Effective mass along ∇z from the ground state's density, in a tetragonal lattice with space group P4/mbm

In the infinite continuum, H = −∇² + (∇²√ρ)/√ρ has ground state √ρ, where

ρ = 1 + 0.25 C₁ − 0.4 C₂
C₁ = cos z
C₂ = sin 2x sin y cos z − sin x sin 2y cos z

The coordinates are the phases of the reciprocal basis vectors, in which ∇² = ∂x² + ∂y² + 0.75∂z². For small k along ∇z the lowest band is φ|k|². Bound φ = m/m*, which is also a mean-field condensate's superfluid fraction at this density.

Bounds are rounded outwards (lower ones down, upper ones up). Percentages come from the printed numbers.

For periodic u, the state √ρ exp(iκ(z + u)) has energy κ²J, where J = ⟨ρ|∇(z + u)|²⟩ is a mean over the cell. The best u is exact to order κ², so φ = min J/0.75. Subdividing the cell proves 0.13 ≤ ρ ≤ 1.87, so φ ≥ 0.13. By Cauchy–Schwarz, any conserved current also gives a lower bound. A uniform one gives φ ≥ 1/⟨1/ρ⟩ ≥ 0.90, and straight streamlines (Leggett) the mean of each line's harmonic mean, φ ≥ 0.91. At fixed z, ρ averages to 1 + 0.25 cos z, so the best u(z) gives the harmonic mean of that, φ ≤ 0.969.

Any u has a residual r = ∇·ρ∇(z + u), and correcting it would lower J by exactly ⟨r (−∇·ρ∇)⁻¹ r⟩. Replacing ρ there by its extremes puts the minimum between J − R/0.13 and J − R/1.87, where R = ⟨r (−∇²)⁻¹ r⟩. These ten waves are needed, with −∇²f = tf:

wave | t | mean square
f₁ = sin z | 0.75 | 1/2
f₂ = sin 2x sin y sin z − sin x sin 2y sin z | 5.75 | 1/4
f₃ = sin 2z | 3 | 1/2
f₄ = cos x cos y sin 2z | 5 | 1/8
f₅ = cos 2x sin 2z + cos 2y sin 2z | 7 | 1/2
f₆ = sin 2x sin y sin 2z − sin x sin 2y sin 2z | 8 | 1/4
f₇ = cos 3x cos y sin 2z + cos x cos 3y sin 2z | 13 | 1/4
f₈ = cos 4x sin 2z + cos 4y sin 2z | 19 | 1/2
f₉ = cos 3x cos 3y sin 2z | 21 | 1/8
f₁₀ = cos 4x cos 2y sin 2z + cos 2x cos 4y sin 2z | 23 | 1/4

∇z·∇C₁ = −0.75 f₁ and ∇z·∇C₂ = −0.75 f₂. So u = 0 has r = −0.1875 f₁ + 0.3 f₂ and R = 0.1875²×(1/2)/0.75 + 0.3²×(1/4)/5.75 ≈ 0.02735, giving 0.719 ≤ φ ≤ 0.981, which gains nothing from below. Next vary u in f₁ and f₂.

−∇·(C₁∇f₁) = (3/4) f₃
−∇·(C₂∇f₁) = (3/4) f₆
−∇·(C₁∇f₂) = (13/4) f₆
−∇·(C₂∇f₂) = (3/8) f₃ − (5/8) f₄ − (7/16) f₅ + (13/8) f₇ − (19/16) f₈ − (21/8) f₉ + (23/16) f₁₀

With coefficients c₁ and c₂, J = 0.75 + 0.1875 c₁ − 0.15 c₂ + 0.375 c₁² + 1.4375 c₂². Near its minimum, u = −0.25 f₁ + 0.05 f₂ has J ≈ 0.72266 and
r = 0.0125 f₂ + 0.054375 f₃ − 0.0125 f₄ − 0.00875 f₅ − 0.115625 f₆ + 0.0325 f₇ − 0.02375 f₈ − 0.0525 f₉ + 0.02875 f₁₀.
Then R ≈ 0.000987 (its largest parts being 50% from f₃, 42% from f₆ and 2.1% from f₇), so 0.9534 ≤ φ ≤ 0.9629. The best u has the symmetry of ∇z·∇ρ, and all such waves up to a cutoff give:

symmetrized waves in u | J/0.75 ≤ | φ ≥ | φ ≤ | width/(1 − φ) | time
6 with t ≤ 5.75 | 0.9629 | 0.9573 | 0.9625 | 14% | 2 ms
14 with t ≤ 11 | 0.9622 | 0.9609 | 0.9622 | 3.4% | 0.9 ms
32 with t ≤ 20 | 0.96205 | 0.96146 | 0.96201 | 1.4% | 1 ms
73 with t ≤ 36.75 | 0.961947 | 0.961901 | 0.961944 | 0.11% | 1 ms
161 with t ≤ 63.75 | 0.9619378 | 0.9619320 | 0.9619374 | 0.014% | 11 ms
355 with t ≤ 108 | 0.96193650 | 0.96193606 | 0.96193647 | 0.0011% | 31 ms

So 1.03956969 ≤ m*/m ≤ 1.03957014. Second order in ρ − 1 gives 1 − 0.02735/0.75, which is provably too high, by about 4.2% of 1 − φ. Along ∇x, φ lies in [0.9808, 0.9809], so that direction is lighter.

Changing the modulation gives:

ρ | second order | certified φ
1 + 0.125 C₁ − 0.2 C₂ | 0.9909 | [0.9907, 0.9908]
1 − 0.4 C₂ | 0.9948 | [0.9946, 0.9947]
1 + 0.25 C₁ | 0.9688 | [0.9682, 0.9683]